Consistent marginals for the spin-½ XYZ chain with a field along x

Each site n ∈ ℤ has a spin Sₙ of length ½ (ħ = 1), and

H = Σₙ [SˣₙSˣₙ₊₁ + 0.75 SʸₙSʸₙ₊₁ + 2 SᶻₙSᶻₙ₊₁ − 1.5 Sˣₙ].

Bound the ground-state energy per site, e, by requiring a cluster's density matrix to look translation invariant.

Gaps and percentages come from the printed, rounded numbers.

On S₁S₂S₃, sharing each term equally among its copies gives

K = (1/2) (Sˣ₁Sˣ₂ + Sˣ₂Sˣ₃) + (3/8) (Sʸ₁Sʸ₂ + Sʸ₂Sʸ₃) + Sᶻ₁Sᶻ₂ + Sᶻ₂Sᶻ₃ − (1/2) (Sˣ₁ + Sˣ₂ + Sˣ₃),

whose translates add up to H. The lowest of the 8 levels of K is −0.88682. The lowest is a root of 1024λ³ − 256λ² − 932λ + 89. So e ≥ −0.8869 (bounds are verified and rounded outwards). Averaged over translations, the true state has the same reduced density matrix (marginal) on S₁S₂ and S₂S₃, and minimizing ⟨K⟩ under that condition raises the bound to −0.8097. To see what matters, each row below requires one more operator to have the same mean on all its copies in the cluster. Each was picked for its gain and simplicity, from up to 13 tried at that step.

operator | copies' means in the previous optimal density matrix | e ≥ | part of the full gain so far
Sˣₙ | 0.30, −0.11, 0.30 | −0.8097 | 100%

The multipliers of these conditions add terms that cancel between translates. Rounded, they give the certificate

K′ = 0.5 Sˣ₁Sˣ₂ + 0.5 Sˣ₂Sˣ₃ + 0.375 Sʸ₁Sʸ₂ + 0.375 Sʸ₂Sʸ₃ + Sᶻ₁Sᶻ₂ + Sᶻ₂Sᶻ₃ − 0.3 Sˣ₁ − 0.9 Sˣ₂ − 0.3 Sˣ₃.

The lowest of the 8 levels of K′ is −0.8099. So e ≥ −0.8099. The last row's −0.8097 uses the multipliers before rounding, in a separate certificate.

On S₁…S₄, equal shares give −0.8133, and equal marginals on S₁S₂S₃ and S₂S₃S₄ give −0.7513.

operator | copies' means in the previous optimal density matrix | e ≥ | part of the full gain so far
Sˣₙ | 0.39, 0.09, 0.09, 0.39 | −0.7522 | 99%

Rounded, the multipliers of these conditions give

K″ = 0.3 Sˣ₁Sˣ₂ + 0.4 Sˣ₂Sˣ₃ + 0.3 Sˣ₃Sˣ₄ + 0.2 Sʸ₁Sʸ₂ + 0.35 Sʸ₂Sʸ₃ + 0.2 Sʸ₃Sʸ₄ + 0.7 Sᶻ₁Sᶻ₂ + 0.6 Sᶻ₂Sᶻ₃ + 0.7 Sᶻ₃Sᶻ₄ − 0.2 Sˣ₁ − 0.55 Sˣ₂ − 0.55 Sˣ₃ − 0.2 Sˣ₄.

The lowest of the 16 levels of K″ is −0.75421. So e ≥ −0.7543. The last row's −0.7522 uses the multipliers before rounding, and the full −0.7513 uses all the conditions, in separate certificates.

Matrix-product states of bond dimension χ give e ≤ −0.7240 (χ = 2) and −0.7250 (χ = 4 to 32). The best product state found has −0.6875, so the correlation energy is about 0.0375. The table's three lower bounds impose no condition, equal means for the terms of H, and equal marginals. The gap from the third to −0.7250 is given relative to the correlation energy.

cluster | states | no condition | terms of H | marginals | gap | time
S₁S₂ | 4 | −0.9375 | −0.9375 | −0.9375 | 567% | 0.4 s
S₁S₂S₃ | 8 | −0.8869 | −0.8097 | −0.8097 | 226% | 0.02 s
S₁…S₄ | 16 | −0.8133 | −0.7513 | −0.7513 | 70% | 0.02 s
S₁…S₅ | 32 | −0.773 | −0.738 | −0.738 | 35% | 0.04 s
S₁…S₆ | 64 | −0.780 | −0.738 | −0.738 | 35% | 0.2 s
S₁…S₇ | 128 | −0.770 | −0.7327 | −0.7325 | 20% | 2 s

Hence −0.7325 ≤ e ≤ −0.7250. The lower bound comes from the marginals on S₁…S₇, by a separate certificate that is not printed. On S₁…S₇, operators outside H close 3% of the gap left at −0.7327.

uncertified mean | optimum on 3 spins | on 7 | trial state
SˣₙSˣₙ₊₁ | −0.080 | −0.021 | −0.021
SʸₙSʸₙ₊₁ | −0.137 | −0.077 | −0.070
SᶻₙSᶻₙ₊₁ | −0.194 | −0.178 | −0.183
Sˣₙ | 0.160 | 0.198 | 0.189

The optimum has entropy under 0.01 bits on S₁S₂S₃ but 0.92 on S₁S₂, a drop that no translation-invariant state can have. On S₁…S₇ the drop is 0.88 bits.

With coefficient g on O = Sˣₙ, equal marginals within S₁…S₆ and freshly optimized trial states with χ ≤ 16 give:

g | e ≥ | e ≤ | product state | gap | ⟨O⟩ at the optimum | in the trial state
−0.375 | −0.615 | −0.599 | −0.512 | 18% | 0.022 | 0.042
−0.75 | −0.636 | −0.623 | −0.547 | 17% | 0.077 | 0.087
−1.5 | −0.738 | −0.7250 | −0.6875 | 35% | 0.167 | 0.189
−2.25 | −0.92455 | −0.92214 | −0.92188 | 927% | 0.313 | 0.362
−3 | −1.27191 | −1.27154 | −1.25000 | 1.7% | 0.488 | 0.489